Classical Heisenberg spins on the triangular bilayer, with J₁, J₁′, J₃, J₄ and J₄′

The infinite triangular bilayer consists of the integer points (x, y, z) with z = 0 or 1, with metric R² = x² + xy + y² + z². Each site has a classical unit vector S in three dimensions, and H = Σ J Sᵢ·Sⱼ, counting each pair once, with couplings labelled by symmetry class.

class | R² | example | pairs per site
1 | 1 | (0,0,0) to (1,0,0), Δz = 0 | 3
1′ | 1 | (0,0,0) to (0,0,1), Δz = ±1 | 1/2
3 | 3 | (0,0,0) to (1,1,0) | 3
4 | 4 | (0,0,0) to (2,0,0), Δz = 0 | 3
4′ | 4 | (0,0,0) to (1,1,1), Δz = ±1 | 3

Bound the ground-state energy per site, E₀, for (J₁, J₁′, J₃, J₄, J₄′) = (−4, 1, 3, 2, 1), (6, −1, 5, 3, −4), (10, 11, 2, 2, −2) and (5, 3, −1, −2, 1).

Decimal bounds are rounded outwards (lower ones down, upper ones up). The field that saturates the spins is rounded up, and gaps come from the printed bounds.

The Luttinger–Tisza method relaxes |S| = 1 on every site to ⟨|S|²⟩ = 1 on average. The energy is then a quadratic form in Fourier modes, so E₀ ≥ min λ(k), where λ is the lowest eigenvalue of Λ = ½ Σ J e^(ik·r), summed over the separations r from one sublattice to another. Here k·r = ux + vy, and the sublattices are those of (0,0,0) and (0,0,1). The nonzero upper entries are
Λ₁₁ = Λ₂₂ = J₁(cos u + cos(u−v) + cos v) + J₃(cos(2u−v) + cos(u+v) + cos(u−2v)) + J₄(cos 2u + cos(2u−2v) + cos 2v)
Λ₁₂ = (1/2)J₁′ + J₄′(cos(2u−v) + cos(u+v) + cos(u−2v))

Symmetric points of the zone, with some exact eigenvalues, are:
k₁ = (0°, 0°): (6J₁ − J₁′ + 6J₃ + 6J₄ − 6J₄′)/2, (6J₁ + J₁′ + 6J₃ + 6J₄ + 6J₄′)/2
k₂ = (180°, 0°): (J₁′ + 6J₄ − 2J₁ − 2J₃ − 2J₄′)/2, (6J₄ + 2J₄′ − 2J₁ − J₁′ − 2J₃)/2
k₃ = (−120°, 120°): (6J₃ − 3J₁ − J₁′ − 3J₄ − 6J₄′)/2, (J₁′ + 6J₃ + 6J₄′ − 3J₁ − 3J₄)/2

For (−4, 1, 3, 2, 1), in terms of each class's mean C = ⟨Sᵢ·Sⱼ⟩, the energy per site is E = −12C₁ + (1/2)C₁′ + 9C₃ + 6C₄ + 3C₄′ ≥ −61/2. A squared sum of the spins a, b, c, … of a cluster is never negative, and averaging it over the cluster's symmetry images constrains these means. Brackets give the classes of its pairs. Elaborate squares can do better than simple ones, but are listed only where they match the best bound from λ.
On the 4-site cluster a (0,0,0), b (1,0,0), c (2,0,0), d (0,2,0) [ab, bc in class 1; bd in 3; ac, ad, cd in 4], ⟨|a − b + c + d|²⟩ = 4 − 4C₁ − 2C₃ + 6C₄, so L₁ = 2 − 2C₁ − C₃ + 3C₄ ≥ 0.
On the 6-site cluster a (2,0,0), b (0,1,0), c (1,2,0), d (2,0,1), e (0,1,1), f (1,2,1) [ad, be, cf in 1′; ab, ac, bc, de, df, ef in 3; ae, af, bd, bf, cd, ce in 4′], ⟨|a + b + c + d + e + f|²⟩ = 6 + 6C₁′ + 12C₃ + 12C₄′, so L₂ = 1 + C₁′ + 2C₃ + 2C₄′ ≥ 0.
On the centred triangle a (1,−1,0), b (−1,0,0), c (0,0,0), d (0,1,0) [ac, bc, cd in 1; ab, ad, bd in 3], ⟨|a + b − c + d|²⟩ = 4 − 6C₁ + 6C₃, so L₃ = 2 − 3C₁ + 3C₃ ≥ 0.
On (0,0,0), (2,0,0), (0,2,0) [all pairs in class 4], ⟨|a + b + c|²⟩ = 3 + 6C₄, so L₄ = 1 + 2C₄ ≥ 0.
On a (−1,0,0), b (0,0,0), c (1,0,0), d (0,−1,1), e (0,1,1) [ab, bc in 1; ad, bd, be, ce in a further class 2, with R² = 2; ac, de in 4; ae, cd in 4′], L₅ = ⟨|a − b + c + d + e|²⟩ = 5 − 4C₁ + 4C₄ + 4C₄′ ≥ 0. So E + 100/9 = (2/3)L₁ + (1/2)L₂ + (26/9)L₃ + L₄ + (1/2)L₅ ≥ 0.
In floating point, λ = −1/2, 13/2, 17/2 at the symmetric points. The least found is −19/2, at k = (90°, 0°). A grid of N steps along each reciprocal period misses at most B(2π/N)²/8, where B sums bounds on Λ's second derivatives in those phases. With B = 96, the grids N = 8, 64, 8192 (refined only where needed, in interval arithmetic) each have the least λ = −19/2, and so prove E₀ ≥ −17.0, −9.62, −9.5001, in 2 s.
Coplanar spins at azimuth k·r + φ on the site at r (one φ for each sublattice), with k = (0°, −90°), φ = (0°, 0°), all at polar angle 90° (as whenever none is given), have C = (1/3, 1, −1/3, −1/3, −1/3) and E = −19/2. So −9.5001 ≤ E₀ ≤ −19/2. Relative to the size of the upper bound, the gaps were 221% (bonds), 17% (squares) and 0.0011% (Luttinger–Tisza, all from the grid and rounding). The lower bound used only ⟨|S|²⟩ = 1, so it holds for every mode. The uniform mode has eigenvalue 13/2, so at magnetization M, E ≥ −9.5001 + 16.0001M², and a field h ≥ 32.01, which adds −hM, saturates the spins.

For (6, −1, 5, 3, −4), E = 18C₁ − (1/2)C₁′ + 15C₃ + 9C₄ − 12C₄′ ≥ −109/2.
On a (0,0,0), b (1,0,0), c (2,0,0), d (0,1,0), e (1,1,0), f (0,2,0) [ab, ad, bc, bd, be, ce, de, df, ef in 1; ae, bf, cd in 3; ac, af, cf in 4], ⟨|a + b + c + d + e + f|²⟩ = 6 + 18C₁ + 6C₃ + 6C₄, so L₆ = 1 + 3C₁ + C₃ + C₄ ≥ 0.
On the sites of L₂, ⟨|a + b + c − d − e − f|²⟩ = 6 − 6C₁′ + 12C₃ − 12C₄′, so L₇ = 1 − C₁′ + 2C₃ − 2C₄′ ≥ 0.
On the regular hexagon a (1,0,0), b (2,0,0), c (0,1,0), d (2,1,0), e (0,2,0), f (1,2,0) [ab, ac, bd, ce, df, ef in 1; ad, ae, bc, bf, cf, de in 3; af, be, cd in 4], ⟨|a + b + c + d + e + f|²⟩ = 6 + 12C₁ + 12C₃ + 6C₄, so L₈ = 1 + 2C₁ + 2C₃ + C₄ ≥ 0.
On the rectangle a (0,0,0), b (1,1,0), c (0,0,1), d (1,1,1) [ac, bd in 1′; ab, cd in 3; ad, bc in 4′], ⟨|a − b + c − d|²⟩ = 4 + 4C₁′ − 4C₃ − 4C₄′, so L₉ = 1 + C₁′ − C₃ − C₄′ ≥ 0. So E + 127/8 = (23/24)L₄ + (23/6)L₆ + (25/6)L₇ + (13/4)L₈ + (11/3)L₉ ≥ 0.
Here λ = 59/2, −11/2, −11 at the symmetric points. The least found is −13, at k = (120°, 0°). With B = 180, the grids N = 8, 64, 8192 have the least λ = −11.7132, −12.9755, −13.0000, and so prove E₀ ≥ −25.6, −13.20, −13.0001.
Coplanar spins with k = (120°, 0°), φ = (0°, 180°) have C = (0, −1, −1/2, 0, 1/2) and E = −13. So −13.0001 ≤ E₀ ≤ −13. The gaps were 319% (bonds), 22% (squares) and 0.00077% (Luttinger–Tisza, all from the grid and rounding).

For (10, 11, 2, 2, −2), E = 30C₁ + (11/2)C₁′ + 6C₃ + 6C₄ − 6C₄′ ≥ −107/2.
On a (0,0,0), b (1,0,0), c (2,0,0), d (0,1,0), e (1,1,0) [ab, ad, bc, bd, be, ce, de in 1; ae, cd in 3; ac in 4], L₁₀ = ⟨|a + b + c + d + e|²⟩ = 5 + 14C₁ + 4C₃ + 2C₄ ≥ 0.
On a (1,−1,0), b (0,0,0), c (1,0,0), d (2,0,0), e (0,1,0), f (1,1,0) [ab, ac, bc, be, cd, ce, cf, df, ef in 1; ad, ae, bf, de in 3; af, bd in 4], ⟨|a + b + c + d + e + f|²⟩ = 6 + 18C₁ + 8C₃ + 4C₄, so L₁₁ = 3 + 9C₁ + 4C₃ + 2C₄ ≥ 0. So E + 161/10 = (2/3)L₆ + (1/6)L₇ + (17/3)L₉ + (4/5)L₁₀ + (28/15)L₁₁ ≥ 0.
Here λ = 83/2, −27/2, −25/2 at the symmetric points. The least found is −55/4, at k = (159°, 19.6°). With B = 120, the grids N = 8, 64, 8192 have the least λ = −27/2, −13.7496, −55/4, and so prove E₀ ≥ −22.8, −13.90, −13.7501, in 5 s.
Coplanar spins with k = (151°, 0°), φ = (0°, 180°) have C = (−0.249746, −1, −0.406440, 0.686613, 0.406440) and E ≤ −13.7499. So −13.7501 ≤ E₀ ≤ −13.7499. The gaps were 289% (bonds), 17% (squares) and 0.0015% (Luttinger–Tisza, all from the grid and rounding).

For (5, 3, −1, −2, 1), E = 15C₁ + (3/2)C₁′ − 3C₃ − 6C₄ + 3C₄′ ≥ −57/2.
On the rectangle a (0,−1,0), b (−1,0,0), c (1,0,0), d (0,1,0) [ab, cd in 1; ac, bd in 3; ad, bc in 4], ⟨|a + b − c − d|²⟩ = 4 + 4C₁ − 4C₃ − 4C₄, so L₁₂ = 1 + C₁ − C₃ − C₄ ≥ 0.
On the rhombus a (0,0,0), b (1,0,0), c (0,1,0), d (1,1,0) [ab, ac, bc, bd, cd in 1; ad in 3], ⟨|a + 2b + 2c + d|²⟩ = 10 + 24C₁ + 2C₃, so L₁₃ = 5 + 12C₁ + C₃ ≥ 0. So E + 12 = (3/2)L₂ + (9/26)L₄ + (87/13)L₁₂ + (9/13)L₁₃ ≥ 0.
Here λ = 3/2, −21/2, −12 at the symmetric points. The least found is −12, at k₃.
Coplanar spins with k = (120°, −120°), φ = (0°, 180°) have C = (−1/2, −1, 1, −1/2, −1) and E = −12. So E₀ = −12. The gaps were 138% (bonds) and 0 (squares).